Two electrons in BH⁴⁺, with neighbouring nuclei 1.1 bohr apart

Nuclei of charges 5 and 1 are fixed 1.1 bohr apart. In atomic units and in the continuum, an electron has h = −∇²/2 − Σ Zₖ/rₖ. Bound the lowest level E of H = h₁ + h₂ + 1/r₁₂.

Final and intermediate bounds are rounded outwards (lower ones down, upper ones up). Gaps come from the printed bounds.

1. The united atom. Sharing the kinetic energy and the repulsion as 5/6, 1/6 makes H an average of ions of charge 6. Their bare ground state has ⟨r₁₂⟩ = 35/96, so Bazley's projection gives E ≥ −36 + min(96/35, 27/2) = −1164/35 ≥ −33.26.

2. The two lowest levels e₁ and e₂ of h. With K = (κ² − ∇²)/2, each 1/rₖ is K/κ on e^(−κrₖ) and at most K/(2κ) on its K-orthogonal complement (Coulomb Sturmians). In K's inner product their normalized overlap is S = (1 + κd)e^(−κd) at distance d. So h's nth level is at least −κ²/2 if Σ Zₖ + λₙ ≤ 2κ, where λₙ is the nth largest eigenvalue of SₖₗZₗ.
At κ = 5.51, S is at most 0.0165 (d = 1.1), and λ₁ is at most the largest row sum with the weights 1, 0.021:
nucleus 1: 5 + 0.021·0.0165 ≤ 5.001
nucleus 2: 1 + (5·0.0165)/0.021 ≤ 4.929
As 6 + 5.001 ≤ 2·5.51, e₁ ≥ −5.51²/2 ≥ −15.19.
At κ = 3.50, S, rounded up by less than 0.001, is 0.104, and by interlacing λ₂ is at most the largest absolute row sum after removing nucleus 1:
nucleus 2: 1
As 6 + 1 ≤ 2·3.50, e₂ ≥ −6.13. Without repulsion, E ≥ −2·15.19 = −30.38.

3. Projecting on the unknown orbital. With Δ = e₂ − e₁, the dipole sum rule limits each coordinate's variance in h's ground state to 1/(2Δ), so ⟨r₁₂⟩ ≤ √(3/Δ) for two electrons in it. Bazley's bound 2e₁ + min(√(Δ/3), Δ) rises with both levels, so their lower bounds may stand in.
E ≥ −2·15.19 + min(√(9.06/3), 9.06) ≥ −28.65.

4. A trial state. Put both electrons in e^(−s) at nucleus 1, with s = 4.7r. Its kinetic energy is (1/2)·4.7², its self-repulsion is (5/8)·4.7, and its potential is 4.7·v(s), with v = 1/s − (1/s + 1)e^(−2s).
Charge 5 at the centre: v = 1.
Charge 1 at distance 1.1: s = 5.17 and v ≥ 0.19338.
So E ≤ 4.7² − 9.4·(5 + 0.19338) + (5/8)·4.7 ≤ −23.79.

Result: −28.65 ≤ E ≤ −23.79. Relative to the trial state's total binding, 23.79, the gaps are 39.8% (united atom), 27.7% (no repulsion) and 20.4% (sum rule). A Gaussian basis gives e₁ ≈ −13.41 and e₂ ≈ −4.54 (uncertified), with which step 3 would give −25.10. Every triplet lies above −15.19 − 6.13 = −21.32, so at least 2.47 above E.

Second case. Nuclei of charges 5 and 1 are fixed 1.4 bohr apart.

1. The united atom. As in the last case.

2. The two lowest levels e₁ and e₂ of h.
At κ = 5.51, S is at most 0.0039 (d = 1.4), and λ₁ is at most the largest row sum with the weights 1, 0.01:
nucleus 1: 5 + 0.01·0.0039 ≤ 5.001
nucleus 2: 1 + (5·0.0039)/0.01 = 2.95
As 6 + 5.001 ≤ 2·5.51, e₁ ≥ −5.51²/2 ≥ −15.19.
At κ = 3.50, S, rounded up by less than 0.001, is 0.044, and by interlacing λ₂ is at most the largest absolute row sum after removing nucleus 1:
nucleus 2: 1
As 6 + 1 ≤ 2·3.50, e₂ ≥ −6.13. Without repulsion, E ≥ −2·15.19 = −30.38.

3. Projecting on the unknown orbital. As in the last case.

4. A trial state. Put both electrons in e^(−s) at nucleus 1, with s = 4.7r. Its kinetic energy is (1/2)·4.7², its self-repulsion is (5/8)·4.7, and its potential is 4.7·v(s), with v = 1/s − (1/s + 1)e^(−2s).
Charge 5 at the centre: v = 1.
Charge 1 at distance 1.4: s = 6.58 and v ≥ 0.15197.
So E ≤ 4.7² − 9.4·(5 + 0.15197) + (5/8)·4.7 ≤ −23.40.

Result: −28.65 ≤ E ≤ −23.40. Relative to the trial state's total binding, 23.40, the gaps are 42.1% (united atom), 29.8% (no repulsion) and 22.4% (sum rule). A Gaussian basis gives e₁ ≈ −13.22 and e₂ ≈ −4.26 (uncertified), with which step 3 would give −24.71. Every triplet lies above −15.19 − 6.13 = −21.32, so at least 2.08 above E.

Third case. Nuclei of charges 5 and 1 are fixed 2 bohr apart.

1. The united atom. As in the last case.

2. The two lowest levels e₁ and e₂ of h.
At κ = 5.51, S is at most 0.0002 (d = 2), and λ₁ is at most the largest row sum with the weights 1, 0.01:
nucleus 1: 5 + 0.01·0.0002 ≤ 5.001
nucleus 2: 1 + (5·0.0002)/0.01 = 1.1
As 6 + 5.001 ≤ 2·5.51, e₁ ≥ −5.51²/2 ≥ −15.19.
At κ = 3.50, S, rounded up by less than 0.001, is 0.008, and by interlacing λ₂ is at most the largest absolute row sum after removing nucleus 1:
nucleus 2: 1
As 6 + 1 ≤ 2·3.50, e₂ ≥ −6.13. Without repulsion, E ≥ −2·15.19 = −30.38.

3. Projecting on the unknown orbital. As in the last case.

4. A trial state. Put both electrons in e^(−s) at nucleus 1, with s = 4.7r. Its kinetic energy is (1/2)·4.7², its self-repulsion is (5/8)·4.7, and its potential is 4.7·v(s), with v = 1/s − (1/s + 1)e^(−2s).
Charge 5 at the centre: v = 1.
Charge 1 at distance 2: s = 9.4 and v ≥ 0.10638.
So E ≤ 4.7² − 9.4·(5 + 0.10638) + (5/8)·4.7 ≤ −22.97.

Result: −28.65 ≤ E ≤ −22.97. Relative to the trial state's total binding, 22.97, the gaps are 44.8% (united atom), 32.3% (no repulsion) and 24.7% (sum rule). A Gaussian basis gives e₁ ≈ −13.00 and e₂ ≈ −3.84 (uncertified), with which step 3 would give −24.25. Every triplet lies above −15.19 − 6.13 = −21.32, so at least 1.65 above E.